Three-index conditions on a few orbitals: triplet LiN, (4e, 5o)

The bond length is set to 1.85 Å. H is the Coulomb Hamiltonian of 4 electrons in the 5 natural orbitals of a ³B₂ CASSCF/6-31G solution, with 3 inner orbitals (3 a₁) kept full. This finite model is defined by its integrals in double precision, and its lower bounds say nothing about the continuum.

Orbitals (C2v labels; main atomic weights; outer means beyond the valence shells):
1 (b₁): N 2pπ
2 (a₁): N 2pσ
3 (b₂): N 2pπ
4 (b₁): π*; Li 2p 63%, N 2p 10%, non-valence 27%
5 (b₂): partly outer N pπ

The determinant Φ with occupations |21100⟩ and unpaired spins up lies at −61.7836 hartree. E is H's lowest triplet eigenvalue, in millihartree (mEh) from there, and −E will be called the correlation energy. On which orbitals must T1 and T2′ be imposed to mend the DQG lower bound?

Energy bounds are rounded outwards (lower ones down, upper ones up). The gaps and percentages that follow come from the printed numbers, and are rounded up where marked ≤.

⟨H⟩ is linear in the one- and two-electron density matrices (the moments), so its minimum under conditions that every state obeys is a lower bound, here certified in interval arithmetic. The minimizing moments are called the optimum. With annihilators a, occupations n = a†a and their total N, ⟨B†B⟩ ≥ 0 for any linear combination B of monomials aa (D), a†a† (Q) or a†a (G). For aaa (T1) or a†aa (T2), the three-electron terms cancel in ⟨B†B + BB†⟩ ≥ 0. T2′ is ⟨B†B + CC†⟩ ≥ 0, where C is of type a†aa and B adds single annihilators to it. With S_z = S = 1, the sum rules are ⟨X(N↑ − 3)⟩ = ⟨X(N↓ − 1)⟩ = ⟨XS₊⟩ = 0 for X = 1 or a†a.

Full CI (12 ³B₂ functions) gives a state Ψ with the leading weights |21100⟩ 0.972, |01120⟩ 0.014, |11011⟩ 0.0081, |11110⟩ 0.0058 and occupations 1.957, 1.000, 0.992, 0.043, 0.009. Ψ proves E ≤ −30.0897 and is numerically exact, so a lower bound's gap to that is its own slack. DQG gives E ≥ −30.419 in 0.09 s, a gap of 0.3293 mEh, or 1.1% of the correlation energy.

Restricted to k orbitals, T1 and T2′ are matrices with one row for each operator, or C(2k,3) + 2k C(2k,2) + 2k rows. The DQG optimum, with (uncertified) occupations 1.951, 1.000, 0.996, 0.043, 0.009, violates them by over 10⁻⁵ on 0 of the 10 pairs, 4 of the 10 triples and 5 of the 5 quadruples of orbitals. An eigenvalue is the least value of a condition's mean square over B with coefficients of norm 1. Each line below adds the conditions on one of the most violated sets to DQG, or on all sets of a size at once, as separate matrices.
orbitals | rows | lowest eigenvalue | E ≥ | DQG gap closed
{1,3,4} | 116 | −0.00010 | −30.402 | 5.2%
{1,4,5} | 116 | −0.00007 | −30.400 | 5.8%
{3,4,5} | 116 | −0.00005 | −30.411 | 2.4%
{1,3,4,5} | 288 | −0.00056 | −30.0898 | 99.97%
{1,2,3,4} | 288 | −0.00015 | −30.387 | 9.7%
{1,2,4,5} | 288 | −0.00013 | −30.383 | 11%
{2,3,4,5} | 288 | −0.00005 | −30.407 | 3.6%
all pairs | 320 | – | −30.419 | 0%
all triples | 1160 | – | −30.387 | 9.7%
all quadruples | 1440 | – | −30.0898 | 99.97%

Now grow the best of those quadruples, 1, 3 [N 2pπ], 4 [π*] and 5 [partly outer N pπ], by adding each time the orbital that exposes the lowest eigenvalue. The DQG optimum violates T1 on the set. Take B₁ = a₅↑a₄↓a₄↑, B₂ = a₄↑a₃↑a₁↓ and B₃ = a₄↓a₃↑a₁↑ (braces are anticommutators).
rounded mean of | Ψ | DQG
{B₁†, B₁} = n₄↑n₄↓n₅↑ + (1−n₄↑)(1−n₄↓)(1−n₅↑) = 1 − n₄↑ − n₄↓ − n₅↑ + n₄↑n₄↓ + n₄↑n₅↑ + n₄↓n₅↑ | 0.97168 | 0.97121
{B₂†, B₂} = n₁↓n₃↑n₄↑ + (1−n₁↓)(1−n₃↑)(1−n₄↑) | 0.00627 | 0.00641
{B₃†, B₃} = n₁↑n₃↑n₄↓ + (1−n₁↑)(1−n₃↑)(1−n₄↓) | 0.00462 | 0.00469
{B₁†, B₂} = [n₄↑ + (1−n₄↑)]a†₄↓a†₅↑a₃↑a₁↓ = a†₄↓a†₅↑a₃↑a₁↓ | −0.06941 | −0.07109
{B₁†, B₃} = −[n₄↓ + (1−n₄↓)]a†₄↑a†₅↑a₃↑a₁↑ = −a†₄↑a†₅↑a₃↑a₁↑ | 0.05430 | 0.05676
{B₂†, B₃} = [n₃↑ + (1−n₃↑)]a†₁↓a†₄↑a₄↓a₁↑ = a†₁↓a†₄↑a₄↓a₁↑ | −0.00244 | −0.00249
For B = B₁ + 7B₂ − 7B₃, the last column gives ⟨B†B + BB†⟩ = 0.97121 + 49×0.00641 + 49×0.00469 − 14×0.07109 − 14×0.05676 + 98×0.00249 = −0.03077, against 0.01247 in Ψ.
The DQG optimum violates T2′ on the set. Take B₁ = a†₄↓a₃↑a₁↑, B₂ = a†₁↓a₅↑a₁↑ and B₃ = a†₄↓a₅↑a₄↑.
rounded mean of | Ψ | DQG
{B₁†, B₁} = n₁↑n₃↑(1−n₄↓) + (1−n₁↑)(1−n₃↑)n₄↓ = n₄↓ + n₁↑n₃↑ − n₁↑n₄↓ − n₃↑n₄↓ | 0.97320 | 0.97273
{B₂†, B₂} = n₁↑(1−n₁↓)n₅↑ + (1−n₁↑)n₁↓(1−n₅↑) | 0.00627 | 0.00641
{B₃†, B₃} = n₄↑(1−n₄↓)n₅↑ + (1−n₄↑)n₄↓(1−n₅↑) | 0.00462 | 0.00470
{B₁†, B₂} = −[n₁↑ + (1−n₁↑)]a†₁↓a†₃↑a₅↑a₄↓ = −a†₁↓a†₃↑a₅↑a₄↓ | 0.06941 | 0.07109
{B₁†, B₃} = [(1−n₄↓) + n₄↓]a†₁↑a†₃↑a₅↑a₄↑ = a†₁↑a†₃↑a₅↑a₄↑ | −0.05430 | −0.05676
{B₂†, B₃} = [n₅↑ + (1−n₅↑)]a†₁↑a†₄↓a₄↑a₁↓ = a†₁↑a†₄↓a₄↑a₁↓ | −0.00244 | −0.00249
For B = B₁ − 7B₂ + 7B₃, the last column gives ⟨B†B + BB†⟩ = 0.97273 + 49×0.00641 + 49×0.00470 − 14×0.07109 − 14×0.05676 + 98×0.00249 = −0.02876, against 0.01399 in Ψ. With 288 rows on {1,3,4,5} (0.3 s), E ≥ −30.0898: 99.97% of the DQG gap is closed.

Orbital 2 exposes no eigenvalue below −10⁻⁵. With 580 rows on {1,2,3,4,5} (0.4 s), E ≥ −30.0898: 99.97% of the DQG gap is closed, and 0.0001 mEh (≤ 0.00034% of the correlation energy) is left.

Leaving one orbital out loses part of the full gain, from DQG to T1 and T2′ on all orbitals:
orbital | occupation in Ψ | E ≥ | share of the full gain lost
1 [N 2pπ] | 1.957 | −30.407 | 96%
2 [N 2pσ] | 1.000 | −30.0898 | 0%
3 [N 2pπ] | 0.992 | −30.383 | 89%
4 [π*] | 0.043 | −30.408 | 97%
5 [partly outer N pπ] | 0.009 | −30.387 | 90%

So 4 of the 5 orbitals, with 50% of the rows, bring 100% of what all 5 gain.